9 + 10 unequal charges on the sphere S² with the Coulomb repulsion 1/r

19 classical particles lie on the unit sphere in ℝ³: 9 of kind A with charge q = 1 and 10 of kind B with charge q = 3. A pair at chord distance r has the energy qq′ times 1/r. Enclose the lowest total energy E₀.

Bounds are rounded outwards (lower ones down, upper ones up). Unless stated otherwise, gaps come from the printed bounds, and shares of the gap are rounded so that they add up.

With t = x·y = 1 − r²/2, two unit charges have f(t) = 1/(2 − 2t)^(1/2). The zonal polynomials of S² are P₁ = t, P₂ = (3t² − 1)/2, P₃ = (5t³ − 3t)/2, P₄ = (35t⁴ − 30t² + 3)/8, … By the addition theorem, Σ_ij z_i z_j P_k(t_ij) ≥ 0 for any weights z.

First take z = q. Then any h = Σ c_k P_k ≤ f with c₁, c₂, … ≥ 0 gives E₀ ≥ [1521c₀ − 99h(1)]/2, as Σq = 39 and Σq² = 99. That is the Delsarte–Yudin problem for M = 169/11 ≈ 15.364 equal particles. If their low multipoles vanished, a particle's partners would have Σ t^j = M⟨t^j⟩ − 1, with the uniform average ⟨t^j⟩, that is −1, 4.1212, −1, 2.0727, −1, 1.1948, … The best h of degree m touches f at the nodes t of their Gauss or Radau rule, with weights w, and proves 49.5 Σ w f. The table uses the unrounded t and w.
m | t (w) | f(t) | lower bound
1 | −0.070 (14.36) | 0.6837 | 486.1
2 | −1 (3.53), 0.234 (10.83) | 0.5000, 0.8077 | 520.5
3 | −0.619 (6.93), 0.443 (7.43) | 0.5557, 0.9478 | 539.3
4 | −1 (1.48), −0.381 (6.94), 0.525 (5.95) | 0.5000, 0.6017, 1.026 | 545.20
5 | −0.830 (3.26), −0.202 (5.92), 0.561 (5.18) | 0.5227, 0.6449, 1.067 | 547.09

A single h touches f at the same t for all pairs, whatever their charges. Instead give pairs of the kinds a and b their own h_ab = c_ab + Σ G_k[a, b] P_k ≤ f. If the matrices G_k are positive semidefinite, each multipole term T_k = ½ Σ_ij q_i q_j G_k[a_i, a_j] P_k(t_ij) is nonnegative, and E is a constant plus Σ_pairs qq′(f − h_ab) + Σ T_k. A certificate of degree 4, checked in interval arithmetic, is
h_AA = 0.85239 + 0.6276 P₁ + 0.4127 P₂ + 0.2555 P₃ + 0.118 P₄
h_AB = 0.84709 + 0.5784 P₁ + 0.3469 P₂ + 0.1789 P₃ + 0.0633 P₄
h_BB = 0.83449 + 0.5331 P₁ + 0.2916 P₂ + 0.127 P₃ + 0.034 P₄
The G_k pass an exact positivity test, with determinants 2.7×10⁻⁵, 3.7×10⁻⁶, 0.00044, 5.1×10⁻⁶. The constant is qq′c_ab for each pair, less ½q² Σ_k G_k[a, a] for each particle:
E₀ ≥ 36 × 0.85239 + 270 × 0.84709 + 405 × 0.83449 − 4.5 × 1.4138 − 45 × 0.9857 = 546.65019.

Semidefinite programs give the best certificates. The middle columns are the dual optimum's nearest shell with at least 0.05 partners, as t (partners), and are uncertified.
degree | A around A | A around B | B around B | lower bound | seconds
1 | 0.014 (8) | −0.04 (9) | −0.097 (9) | 486.3 | 0.06
2 | 0.35 (6.84) | 0.275 (6.49) | 0.193 (6.92) | 520.9 | 0.08
4 | 0.697 (4.53) | 0.585 (3.04) | 0.454 (4.23) | 546.68 | 0.2
5 | 0.771 (3) | 0.636 (2.7) | 0.472 (3.86) | 549.39 | 0.1
7 | 0.806 (1.29) | 0.658 (3.14) | 0.462 (3.56) | 550.063 | 0.2
12 | 0.796 (0.52) | 0.665 (3.48) | 0.49 (2.75) | 550.379 | 0.5
20 | 0.796 (0.52) | 0.665 (3.48) | 0.49 (2.75) | 550.380 | 0.9

The best of 800 numerical descents (point group Cs) has its nearest pairs in these ranges (up to four in a row).
pairs | t (partners) | energy of all such pairs
A around A | 0.83 to 0.8 (2), 0.46 to 0.32 (2), 0.23 (0.22), 0.06 (0.44) | 34.323
A around B | 0.7 to 0.6 (2.4), 0.23 to 0.12 (1.2), 0.06 (0.2), −0.005 to −0.08 (0.6) | 212.361
B around B | 0.51 to 0.42 (3.6), −0.05 to −0.09 (1.2), −0.35 to −0.38 (1.8), −0.47 (0.4) | 303.953
So 550.380 ≤ E₀ ≤ 550.637. Relative to the correlation energy (the 160.4 saved over random positions), the gap is 2.2% with a single h of degree 5, and with matrices 40% at degree 1, 19% at 2, 2.5% at 4, 0.78% at 5, 0.36% at 7, 0.16% at 12 and 0.16% at 20.

From unrounded values, the last gap comes from T₁ (24%), f − h on AB pairs (18%), f − h on AA pairs (9%), f − h on BB pairs (8%) and other terms, each no larger (41% in all). In the degree-20 certificate, the top eigenvectors of G₁, G₂, …, times the charges, weight a B 2.66, 2.33, 1.92, 1.44, 0.9, 0.28, −0.41, −1.21 times as much as an A, against the charge ratio 3.